Casimir bounds for a Heisenberg magnet on the complete bipartite graph of 3 + 4 sites

Site i has spin sᵢ and spin vector Sᵢ (ħ = 1). Enclose the lowest eigenvalue E₀ of
  (a) H = 2S₁·S₄ + 2S₁·S₅ + 2S₁·S₆ + 2S₁·S₇ + S₂·S₄ + S₂·S₅ + S₂·S₆ + S₂·S₇ + 2S₃·S₄ + 2S₃·S₅ + 2S₃·S₆ + 2S₃·S₇, with all spins 3/2
  (b) H = 3S₁·S₄ + 2S₁·S₅ + 2S₁·S₆ + 3S₁·S₇ + 2S₂·S₄ + 3S₂·S₅ + 3S₂·S₆ + 2S₂·S₇ + S₃·S₄ + 3S₃·S₅ + 3S₃·S₆ + S₃·S₇, with all spins 5/2

(a) Giving each term its own lowest eigenvalue, E₀ ≥ −75. Larger blocks can do better, and the addition of angular momenta solves some of them.

If the spins of two groups of sites add up to p ≥ q, the scalar product of their spin vectors is at least −q(p + 1). Allowing stars (a site with some of its neighbours), write H as the sum of the left sides in
  2S₁·(S₄ + S₅ + S₆ + S₇) ≥ −2·(3/2)·7 = −21
  S₂·(S₄ + S₅ + S₆ + S₇) ≥ −(3/2)·7 = −21/2
  2S₃·(S₄ + S₅ + S₆ + S₇) ≥ −21
So E₀ ≥ −105/2 = −52.5.

For an upper bound, take the state with
  S₄ + S₅ + S₆ + S₇ (spin 6) and S₁ + S₂ + S₃ (spin 9/2) coupled to spin 3/2 up, with scalar product −63/2 and ⟨S₁ᶻ⟩ = ⟨S₂ᶻ⟩ = ⟨S₃ᶻ⟩ = −9/10, ⟨S₄ᶻ⟩ = ⟨S₅ᶻ⟩ = ⟨S₆ᶻ⟩ = ⟨S₇ᶻ⟩ = 21/20
In a group of sites at its largest spin p, Sᵢ acts as sᵢ/p times the group's spin, and an inner bond gives sᵢsⱼ. The moments follow from a rule: if spins p and q are coupled to total spin S with Sᶻ = S, the first has the mean z component [S(S+1) + p(p+1) − q(q+1)]/(2S + 2). This gives ⟨H⟩ = 2·(−21/8) + 2·(−21/8) + 2·(−21/8) + 2·(−21/8) − 21/8 − 21/8 − 21/8 − 21/8 + 2·(−21/8) + 2·(−21/8) + 2·(−21/8) + 2·(−21/8) = −105/2 = −52.5. The bounds meet, so E₀ = −105/2 = −52.5.

(b) Term by term, E₀ ≥ −245.

Allowing stars, write H as the sum of the left sides in
  S₁·(S₄ + S₇) ≥ −(5/2)·6 = −15
  2S₁·(S₄ + S₅ + S₆ + S₇) ≥ −2·(5/2)·11 = −55
  2S₂·(S₄ + S₅ + S₆ + S₇) ≥ −55
  S₃·(S₅ + S₆) ≥ −15
  S₃·(S₄ + S₅ + S₆ + S₇) ≥ −(5/2)·11 = −55/2
  S₅·(S₂ + S₃) ≥ −15
  S₆·(S₂ + S₃) ≥ −15
The shared terms add up: 1 + 2 = 3 for S₁·S₄, S₁·S₇; 2 + 1 = 3 for S₂·S₅, S₂·S₆; 1 + 1 + 1 = 3 for S₃·S₅, S₃·S₆. So E₀ ≥ −395/2 = −197.5. Allowing bipartite blocks (two groups with every bond between them) gains nothing.

For an upper bound, take the state with
  S₁ + S₂ + S₃ (spin 15/2) and S₄ + S₅ + S₆ + S₇ (spin 10) coupled to spin 5/2 up, with scalar product −165/2 and ⟨S₁ᶻ⟩ = ⟨S₂ᶻ⟩ = ⟨S₃ᶻ⟩ = −25/14, ⟨S₄ᶻ⟩ = ⟨S₅ᶻ⟩ = ⟨S₆ᶻ⟩ = ⟨S₇ᶻ⟩ = 55/28
This gives ⟨H⟩ = 3·(−55/8) + 2·(−55/8) + 2·(−55/8) + 3·(−55/8) + 2·(−55/8) + 3·(−55/8) + 3·(−55/8) + 2·(−55/8) − 55/8 + 3·(−55/8) + 3·(−55/8) − 55/8 = −385/2 = −192.5.

Hence −197.5 ≤ E₀ ≤ −192.5, a gap of 2.6% of the trial energy's depth below the spectrum's mean (at 0).